A ground-state bootstrap for a spin-½ chain with XXZ and Z terms

Each site n ∈ ℤ has a spin ½, with Pauli matrices Xₙ, Yₙ, Zₙ, and

H = Σₙ [−XₙXₙ₊₁Zₙ₊₂ − Zₙ].

Without a trial state, bound ⟨YₙYₙ₊₂⟩ and the energy per site, e, in every translation-invariant ground state.

Bounds are rounded outwards (lower ones down, upper ones up). Widths and percentages come from the printed bounds.

A ground state is stationary and no local operator A can lower its energy, so ⟨[H, A]⟩ = 0 and ⟨A†[H, A]⟩ ≥ 0. Here

[H, Xₙ] = 2i(−Yₙ − Xₙ₋₂Xₙ₋₁Yₙ),
[H, Yₙ] = 2i(Xₙ + Xₙ₋₂Xₙ₋₁Xₙ − Xₙ₋₁ZₙZₙ₊₁ − ZₙXₙ₊₁Zₙ₊₂),
[H, Zₙ] = 2i(Xₙ₋₁YₙZₙ₊₁ + YₙXₙ₊₁Zₙ₊₂).

A semidefinite program over locally translation-invariant density matrices on four spins gives only ⟨YₙYₙ₊₂⟩ ≥ −1. Each line adds one equation, or the real part of one inequality, rescaled and with its strings translated to the origin. It was picked for its gain and brevity, from up to 12 violated ones tried at that step. Its value at the previous optimum and the program's new bound follow.
- A = Z₁X₂ + iZ₁Y₂: ⟨Z₁ + X₁X₂Z₃⟩ ≥ 1 (was 0.00), and now ⟨YₙYₙ₊₂⟩ ≥ −0.455.
- A = Z₁Y₂X₄: ⟨Z₁X₂X₄ − Z₁Y₂Y₄⟩ = 0 (was 0.59), and now ⟨YₙYₙ₊₂⟩ ≥ −0.366.
- A = X₁Y₂: ⟨X₁X₂ − Y₁Y₂ − Z₁Z₂ + X₁X₃ − X₁X₂Y₃Y₄ − X₁Z₂X₃Z₄⟩ = 0 (was 0.12), and now ⟨YₙYₙ₊₂⟩ ≥ −0.361.
- A = Y₁X₂: ⟨X₁X₂ − Y₁Y₂ − Z₁Z₃ + X₁X₂X₃X₄⟩ = 0 (was −0.16), and now ⟨YₙYₙ₊₂⟩ ≥ −0.354.

Starting afresh from ⟨YₙYₙ₊₂⟩ ≤ 1:
- A = Z₁X₂ + iZ₁Y₂: ⟨Z₁ + X₁X₂Z₃⟩ ≥ 1 (was 0.00), and now ⟨YₙYₙ₊₂⟩ ≤ 0.673.
- A = Z₁Y₂X₄: ⟨Z₁X₂X₄ − Z₁Y₂Y₄⟩ = 0 (was −0.69), and now ⟨YₙYₙ₊₂⟩ ≤ 0.586.
- A = Z₁Y₂X₃: ⟨Y₁Z₂Y₃ − Z₁X₂X₃ + Z₁Y₂Y₃ + Z₁Z₂Z₄⟩ = 0 (was −0.17), and now ⟨YₙYₙ₊₂⟩ ≤ 0.570.
- A = Y₁X₂: ⟨X₁X₂ − Y₁Y₂ − Z₁Z₃ + X₁X₂X₃X₄⟩ = 0 (was −0.44), and now ⟨YₙYₙ₊₂⟩ ≤ 0.537.

Starting afresh from e ≤ 1.225:
- A = X₁X₂ + 2iY₁X₂ − Y₁Y₂: ⟨8Z₁ − 2X₁X₂ − 4Z₁Z₂ + 6X₁X₂Z₃ + X₁X₂Z₄ − 2X₁X₂Z₃Z₄⟩ ≥ 4 (was −14.06), and now e ≤ 0.001.
- A = X₂ + 2Z₁X₂ + 2iZ₁Y₂: ⟨5Z₁ + 4Z₁Z₂ + 9X₁X₂Z₃⟩ ≥ 8 (was −4.00), and now e ≤ −0.800.
- A = Z₁X₂ + iZ₁Y₂: ⟨Z₁ + X₁X₂Z₃⟩ ≥ 1 (was 0.80), and now e ≤ −0.999.

The state may be averaged over complex conjugation and over the Pauli strings that commute with H, which settles many equations. With the remaining ones that fit the window (for single strings A within it), and the inequalities of all A on k adjacent spins, the bounds are as follows. Widths are those of e, relative to the estimate |e| ≈ 1.20111 from the trial state below.

spins | k | equations | ⟨YₙYₙ₊₂⟩ | e | width / |e| | time
3 | 1 | 0 | −1 to 1 | −1.334 to 0.001 | 111% | 0.07 s
4 | 2 | 4 | −0.262 to 0.419 | −1.225 to −1.000 | 19% | 0.1 s
5 | 3 | 18 | 0.055 to 0.079 | −1.202 to −1.188 | 1.2% | 0.6 s
6 | 3 | 77 | 0.060 to 0.075 | −1.202 to −1.190 | 1.0% | 7 s

A matrix-product state of bond dimension 32 has ⟨YₙYₙ₊₂⟩ = 0.0682 and proves e ≤ −1.20111. On six spins:

conditions | ⟨YₙYₙ₊₂⟩
equations only | −0.614 to 0.848
equations, k = 1 | −0.353 to 0.273
equations, k = 2 | −0.067 to 0.173
equations, k = 3 | 0.060 to 0.075
e ≤ −1.20111 only | 0.058 to 0.085
equations, k = 3, e ≤ −1.20111 | 0.0673 to 0.0720

The interval from commutators, of width 0.015, is 1.8 times narrower than the one from the trial energy, of width 0.027. Without a trial state, the best bounds are 0.060 ≤ ⟨YₙYₙ₊₂⟩ ≤ 0.075 and −1.202 ≤ e ≤ −1.190. They come from the first table's row for six spins. The programs' certificates are not printed.